Diffusion coefficient of a two-lane exclusion process

Each site of an infinite chain is a rung, with no particle (0), one in the upper (U) or lower (L) lane, or both (2). Strings of adjacent sites change at these rates:
U0 ⇌ 0U: 4 both ways
UL ⇌ 02: 8 both ways
20 ⇌ LU: 8 both ways
2L ⇌ L2: 16 both ways
L0 ⇌ 0L: 1 both ways
LU ⇌ 02: 2 both ways
20 ⇌ UL: 2 both ways
2U ⇌ U2: 4 both ways
U ⇌ L: 1/2 forward, 1 back
In equilibrium the sites are independent, and 0, U, L, 2 have probabilities 1/3, 1/3, 1/6, 1/6. Particles are conserved, so there is no gap: if nothing else is conserved, hydrodynamics predicts that a wave of small wave number k relaxes at the rate Dk². Bound the Green–Kubo coefficient D.

Bounds are rounded outwards (lower ones down, upper ones up). Percentages come from the printed bounds, and the one after “at least” is rounded down.

The density is 5/6, and the particle number's variance per site is χ = 17/36. By the Varadhan–Spohn formula, Dχ is the infimum of ΣPc(d + δG)². The sum is over the forward moves, of probability P, rate c and particle displacement d, and δG is the change in any weighted count G of local patterns. G = 0 gives Dχ ≤ (1/9)(4) + (1/18)(8) + (1/18)(8) + (1/36)(16) + (1/18) + (1/18)(2) + (1/18)(2) + (1/18)(4) = 41/18, so D ≤ 82/17.

Upper bounds. Let N count a pattern, with * for any site. Scaling one count optimally removes b²/A, where b = ΣPc·d·δG and A = ΣPc·δG². For G = N(2L) − N(L2), the flux Pc splits by (d, δG), apart from (0, 0), as (0, −1): 5/216, (0, 1): 5/216, (1, −2): 43/216, (1, −1): 79/324, (1, 0): 311/216, (1, 1): 7/18, (1, 2): 1/162. The distinct gains from a pattern of up to 2 sites that contains no 0, alone or less its mirror image:
G | b | A | D ≤
N(U2) | −5/54 | 199/324 | 4.794
N(L2) | 13/108 | 31/54 | 4.771
N(2U) − N(U2) | 5/27 | 455/324 | 4.772
N(2L) − N(L2) | −13/54 | 3/2 | 4.742
Together, N(2L) − N(L2), N(LU) − N(UL) and N(2U) − N(U2) have A = [[486,289,−233], [289,475,−237], [−233,−237,455]]/324 and b = (−13/54, 0, 5/27). The weights −A⁻¹b = (0.217, −0.192, −0.121) remove b·A⁻¹b, and give D ≤ 4.666.

Lower bounds. Take other reversible rates a, of either sign, on the same moves, such that forward minus backward rates in a window equal h(window less its last site) − h(window less its first). Then ΣPa·δG = 0 for every G, and Cauchy–Schwarz gives Dχ ≥ (ΣPad)²/Σ(Pa²/c).
With each rule padded to 2 sites (an odd extra site goes on the right), take a = 10 for U0→0U, 14 for UL→02, 14 for 20→LU, 18 for 2L→L2, 1 for L0→0L, 5 for LU→02, 5 for 20→UL, 9 for 2U→U2, and otherwise 0. Then h = 10[U] + [L] + 19[2], where brackets test a pattern. So Dχ ≥ (77/18)²/(1243/144), and D ≥ 4.489.

Optimizing over all patterns, or all such rates, within a window:
sites | independent choices of a | D ≥ | D ≤ | seconds
2 | 4 | 4.490 | 4.666 | 0.01
3 | 10 | 4.537 | 4.629 | 0.06
4 | 51 | 4.568 | 4.616 | 1
5 | 192 | 4.582 | – | 2

So 4.582 ≤ D ≤ 4.616, a width of 0.74% of the upper bound. The uncorrelated estimate G = 0 is too high by at least 4.4%. With the same rates at other densities (a on 4 sites, G on 3):
density | bound from G = 0 | D ≥ | D ≤
29/190 | 3.284 | 3.232 | 3.242
11/28 | 3.778 | 3.649 | 3.675
27/20 | 6.211 | 5.881 | 5.984
189/110 | 7.234 | 6.987 | 7.082